Counting the levels of the tanh-regularized Coulomb potential

In the continuum in three dimensions, H = −½∇² + V(r) in atomic units, with V(r) = −tanh(0.5r)/r. For E = −0.01, −0.02 and −0.04, limit the number N(ℓ) of levels below E with angular momentum ℓ, and the total Σ(2ℓ + 1)N(ℓ).

Limits and their constants are rounded outwards to the digits shown (lower ones down, upper ones up), before being turned into whole counts. The tables' limits and the percentages come from the printed numbers.

In t = ln r, N(ℓ) counts the levels of −d²/dt² − q below −λ², where λ = ℓ + ½ and q = r²(E − V)/0.5. At E = −0.01, q = 2r tanh(0.5r) − 0.02r², which peaks at r ≈ 50 and vanishes at 100. As q ≤ 50 ≤ 7.5², only ℓ ≤ 6 can count (Hardy). Each nodal interval needs its own share of ∫q₊^p dt, where q₊ = max(q, 0) (Bargmann for p = 1, otherwise Glaser–Martin–Grosse–Thirring):
∫q₊ dt ≈ 97.227, times 1/2, gives N ≤ 48.62/λ
∫q₊² dt ≈ 3322.5, times 3/16, gives N ≤ 623.0/λ³
∫q₊⁴ dt ≈ 5713700, times 945/8192, gives N ≤ 659200/λ⁷
∫√q₊ dt ≈ 20.001, times 2/π, gives N ≤ 12.74, as V is monotonic (Calogero–Cohn)
Solvable wells in t, with y ∝ r^b, give both limits. Morse's c + A(2y − y²) has ⌈(√A − √(λ² − c))/|b| − ½⌉ levels. A negative count means none. Interval arithmetic proves:
(a) Aimed at ℓ = 0, y = r/50 allows q ≥ −1.17 + 51(2y − y²), so N ≥ ⌈6.641 − √(λ² + 1.17)⌉.
(b) Aimed at ℓ = 0, y = r/50 allows q ≤ 50(2y − y²), so N ≤ ⌈6.572 − λ⌉.
The table has the three integral limits that depend on λ, which are to be rounded down, and the lettered ones, which are to be rounded up. Then come the range that all the limits prove, Calogero and Cohn's included, and the true N from a validated node count.
ℓ | p=1 | p=2 | p=4 | (a) | (b) | proved | N
0 | 97.3 | 4990 | 84400000 | 5.44 | 6.08 | 6–7 | 6
1 | 32.5 | 185 | 38600 | 4.79 | 5.08 | 5–6 | 5
2 | 19.5 | 39.9 | 1090 | 3.91 | 4.08 | 4–5 | 5
3 | 13.9 | 14.6 | 103 | 2.97 | 3.08 | 3–4 | 4
4 | 10.9 | 6.84 | 17.7 | 2.01 | 2.08 | 3 | 3
5 | 8.84 | 3.75 | 4.33 | 1.03 | 1.08 | 2 | 2
6 | 7.48 | 2.27 | 1.35 | 0.05 | 0.08 | 1 | 1
The total, 136, is bracketed by 6 + 15 + 20 + 21 + 27 + 22 + 13 = 124 and 7 + 18 + 25 + 28 + 27 + 22 + 13 = 140. For ℓ ≤ 6, Bargmann alone allows 648, and all the integrals 292. Numerically, as λ rises from ½, N drops at λ ≈ 1.39, 2.54, 3.57, 4.57, 5.57 and 6.57. These have Σλ ≈ 24.21 and Σλ³ ≈ 616.4, which are 50% and 99% of their Lieb–Thirring limits, 48.62 and 623.0.

At E = −0.02, q = 2r tanh(0.5r) − 0.04r², which peaks at r ≈ 25 and vanishes at 50.0. As q ≤ 25 ≤ 5.5², only ℓ ≤ 4 can count. The integrals are about 47.227, 822.82, 356660 and 13.484, so N ≤ 23.62/λ, 154.3/λ³, 41150/λ⁷ and 8.59.
(a) Aimed at ℓ = 0, y = r/25 allows q ≥ −1.22 + 26(2y − y²), so N ≥ ⌈4.599 − √(λ² + 1.22)⌉.
(b) Aimed at ℓ = 0, y = r/25 allows q ≤ 25(2y − y²), so N ≤ ⌈4.500 − λ⌉.
ℓ | p=1 | p=2 | p=4 | (a) | (b) | proved | N
0 | 47.3 | 1240 | 5270000 | 3.38 | 4.00 | 4 | 4
1 | 15.8 | 45.8 | 2410 | 2.73 | 3.00 | 3 | 3
2 | 9.45 | 9.88 | 67.5 | 1.86 | 2.00 | 2 | 2
3 | 6.75 | 3.60 | 6.40 | 0.92 | 1.00 | 1 | 1
4 | 5.25 | 1.70 | 1.11 | −0.04 | 0.00 | 0 | 0
The total is exactly 4 + 9 + 10 + 7 = 30.

At E = −0.04, q = 2r tanh(0.5r) − 0.08r², which peaks at r ≈ 13 and vanishes at 25.0. As q ≤ 12.5 ≤ 4.5², only ℓ ≤ 3 can count. The integrals are about 22.227, 198.40, 21958 and 8.8633, so N ≤ 11.12/λ, 37.20/λ³, 2533/λ⁷ and 5.65.
(a) Aimed at ℓ = 0, y = r/12 allows q ≥ −1.62 + 14(2y − y²), so N ≥ ⌈3.241 − √(λ² + 1.62)⌉.
(b) Aimed at ℓ = 0, y = r/13 allows q ≤ 13(2y − y²), so N ≤ ⌈3.106 − λ⌉.
ℓ | p=1 | p=2 | p=4 | (a) | (b) | proved | N
0 | 22.3 | 298 | 325000 | 1.87 | 2.61 | 2–3 | 3
1 | 7.42 | 11.1 | 149 | 1.27 | 1.61 | 2 | 2
2 | 4.45 | 2.39 | 4.16 | 0.43 | 0.61 | 1 | 1
3 | 3.18 | 0.87 | 0.40 | −0.49 | −0.39 | 0 | 0
The total, 14, is bracketed by 2 + 6 + 5 = 13 and 3 + 6 + 5 = 14.